Energy bounds for the spin-1 transverse-field Ising chain with bonds from the substitution A → AAB, B → ABA

An infinite chain has spins Sₙ of length 1 (ħ = 1). A bond of type A adds −SˣₙSˣₙ₊₁ to H, and one of type B adds −0.5 SˣₙSˣₙ₊₁. Each site adds −1.5 Sᶻₙ. The letters are those of the infinite word that A → AAB, B → ABA generates. Bound the ground-state energy per site, e.

Bounds are rounded outwards (lower ones down, upper ones up). Gaps come from the printed bounds.

The word begins AABAABABAAABAABABAAABABA. The letter counts transform by [[2, 2], [1, 1]], with leading eigenvalue 3, so A and B have frequencies 2/3 and 1/3. Counting longer words in the substituted ones gives theirs likewise. Share each term equally among the windows of three spins that hold it. H is the sum of the windows' operators, so e is at least the mean of their lowest levels.

bonds | frequency | operator | lowest level
AA | 1/3 | −0.5 Sˣ₁Sˣ₂ − 0.5 Sˣ₂Sˣ₃ − 0.5 Sᶻ₁ − 0.5 Sᶻ₂ − 0.5 Sᶻ₃ | −1.6619
AB | 1/3 | −0.5 Sˣ₁Sˣ₂ − 0.25 Sˣ₂Sˣ₃ − 0.5 Sᶻ₁ − 0.5 Sᶻ₂ − 0.5 Sᶻ₃ | −1.5903
BA | 1/3 | −0.25 Sˣ₁Sˣ₂ − 0.5 Sˣ₂Sˣ₃ − 0.5 Sᶻ₁ − 0.5 Sᶻ₂ − 0.5 Sᶻ₃ | −1.5903

So e ≥ −1.6142.

On four spins equal shares give −1.6026. Shares may depend on the word, if they still add up along the chain. These optimized and rounded ones do better:

bonds | frequency | operator | lowest level
AAA | 1/9 | −0.25 Sˣ₁Sˣ₂ − 0.5 Sˣ₂Sˣ₃ − 0.25 Sˣ₃Sˣ₄ − 0.15 Sᶻ₁ − 0.6 Sᶻ₂ − 0.6 Sᶻ₃ − 0.15 Sᶻ₄ | −1.6262
AAB | 2/9 | −0.25 Sˣ₁Sˣ₂ − 0.75 Sˣ₂Sˣ₃ − 0.25 Sˣ₃Sˣ₄ − 0.15 Sᶻ₁ − 0.75 Sᶻ₂ − 1.25 Sᶻ₃ − 0.1 Sᶻ₄ | −2.3715
ABA | 1/3 | 0 | 0
BAA | 2/9 | −0.25 Sˣ₁Sˣ₂ − 0.75 Sˣ₂Sˣ₃ − 0.25 Sˣ₃Sˣ₄ − 0.1 Sᶻ₁ − 1.25 Sᶻ₂ − 0.75 Sᶻ₃ − 0.15 Sᶻ₄ | −2.3715
BAB | 1/9 | −0.25 Sˣ₁Sˣ₂ − Sˣ₂Sˣ₃ − 0.25 Sˣ₃Sˣ₄ − 0.1 Sᶻ₁ − 1.4 Sᶻ₂ − 1.4 Sᶻ₃ − 0.1 Sᶻ₄ | −3.1260

So e ≥ −1.5821.

From above, cut the chain into blocks in symmetrized ground states, so that cut bonds average to zero. For example, open blocks have ground energies −3.087 for A, −3.021 for B, −6.294 for AAA, −6.214 for AAB, −6.203 for ABA and −6.136 for BAB. Optimized cuts give e ≤ −1.539 for blocks of up to 2 spins, −1.563 for 4, −1.567 for 6, −1.568 for 8 and −1.570 for 10. With up to six, the main blocks are ABAAA (67% of the spins), AABAA (22%) and AA (11%). After 6 substitutions A and B become blocks of 729 and 729 spins that tile the chain with the frequencies of A and B. On them, matrix-product states of bond dimension 16 have energies of at most −1147.21 and −1147.29, so the mean energy over the mean length gives e ≤ −1.5737.

In the optimized lower bounds below, each window may pass to the next any operator on their common spins, which can beat the shares printed above. A gap is the distance to −1.5737, as a fraction of |e| ≈ 1.5737.

spins | words | equal shares | gap | optimized | gap | time
3 | 3 | −1.6142 | 2.6% | −1.593 | 1.2% | 0.2 s
4 | 5 | −1.6026 | 1.8% | −1.5804 | 0.43% | 0.8 s

Hence −1.5804 ≤ e ≤ −1.5737. The lower bound comes from the optimized windows of four spins in this table, by a separate certificate that is not printed.